A Delsarte–Yudin test of the tensor product of simplices with 4 and 4 vertices with all antipodes as a ground state of 1/r² on S⁸

N = 32 classical particles lie on the unit sphere in ℝ⁹, and r is the chord between two. The energy E sums 1/r² over all 496 pairs, and E₀ is its minimum. The candidate is the tensor products of unit vectors to the vertices of regular simplices of 4 and 4 points, together with their negatives.

Bounds are rounded outwards (lower ones down, upper ones up). Unlike other decimals, differences from a bound (also as percentages) use its printed value, and shares of the slack are rounded so that they add up.

Inner products multiply. Changing a factor contributes −1/3 and −1/3 respectively, in 3 and 3 ways. The negatives repeat each count with the opposite sign.

With t = x·y = 1 − r²/2, a pair has f(t) = 1/(2 − 2t). The zonal polynomials of S⁸ are P₁ = t, P₂ = (9t² − 1)/8, P₃ = (11t³ − 3t)/8, P₄ = (143t⁴ − 66t² + 3)/80, … Decimals are calculated from unrounded values, and then rounded.
t | partners n | f | P₂ | P₃ | P₄
−1 | 1 | 1/4 | 1 | −1 | 1
−1/3 | 6 | 3/8 | 0 | 2/27 | −13/405
−1/9 | 9 | 9/20 | −1/9 | 29/729 | 181/6561
1/9 | 9 | 9/16 | −1/9 | −29/729 | 181/6561
1/3 | 6 | 3/4 | 0 | −2/27 | −13/405
So E/N = ½ Σ n f = 1289/160. The candidate's structure factors S_k = 1 + Σ n P_k are S₁ = 0, S₂ = 0, S₃ = 0, S₄ = 7696/3645, so it's a 3-design. Any configuration's S_k are sums of squares, and for h = Σ c_k P_k,
2E/N = 32c₀ − h(1) + Σ n (f − h) + Σ_(k≥1) c_k S_k.
A bound needs h ≤ f and c₁, c₂, … ≥ 0.

In an ideal 3-design, the 31 partners would have Σt = −1, Σt² = 23/9, Σt³ = −1. Gauss quadrature puts them at the roots of 99t² + 36t − 7, that is at −0.5039, 0.1403, with weights 8.3, 22.7. Let h touch f nearby. The divided differences of f at −1/2, −1/2, 1/7, 1/7 are
order 0: 1/3, 1/3, 7/12, 7/12
order 1: 2/9, 7/18, 49/72
order 2: 7/27, 49/108
order 3: 49/162
Newton's products expand as
t + 1/2 = 1/2 + P₁
(t + 1/2)² = 13/36 + P₁ + (8/9) P₂
(t + 1/2)²(t − 1/7) = 5/84 + (117/308) P₁ + (16/21) P₂ + (8/11) P₃
So h = 1081/1944 + (1417/2376) P₁ + (112/243) P₂ + (196/891) P₃. The slack f − h = (49/162)(t + 1/2)²(t − 1/7)²/(1 − t) is nonnegative on [−1, 1). Hence E₀/N ≥ (32c₀ − h(1))/2 = (32 × 1081/1944 − 11/6)/2, and
7.9804 ≤ E₀/N ≤ 8.0563.

These bounds differ by 0.0759, which is 7.7% of the 0.985 saved over random positions. Of the slack, 32.6% comes from t = −1, 5.6% from t = −1/3, 15.8% from t = −1/9, 0.8% from t = 1/9 and 45.2% from t = 1/3. The candidate is not a ground state: numerical descent reaches a verified E/N ≤ 7.9893, which is below the candidate's E/N by 0.0670, or 88% of the gap. So 7.9804 ≤ E₀/N ≤ 7.9893.

Lower degrees give 7.50 (degree 1, contacts at −0.032) and 7.83 (degree 2, contacts at −1, 0.052).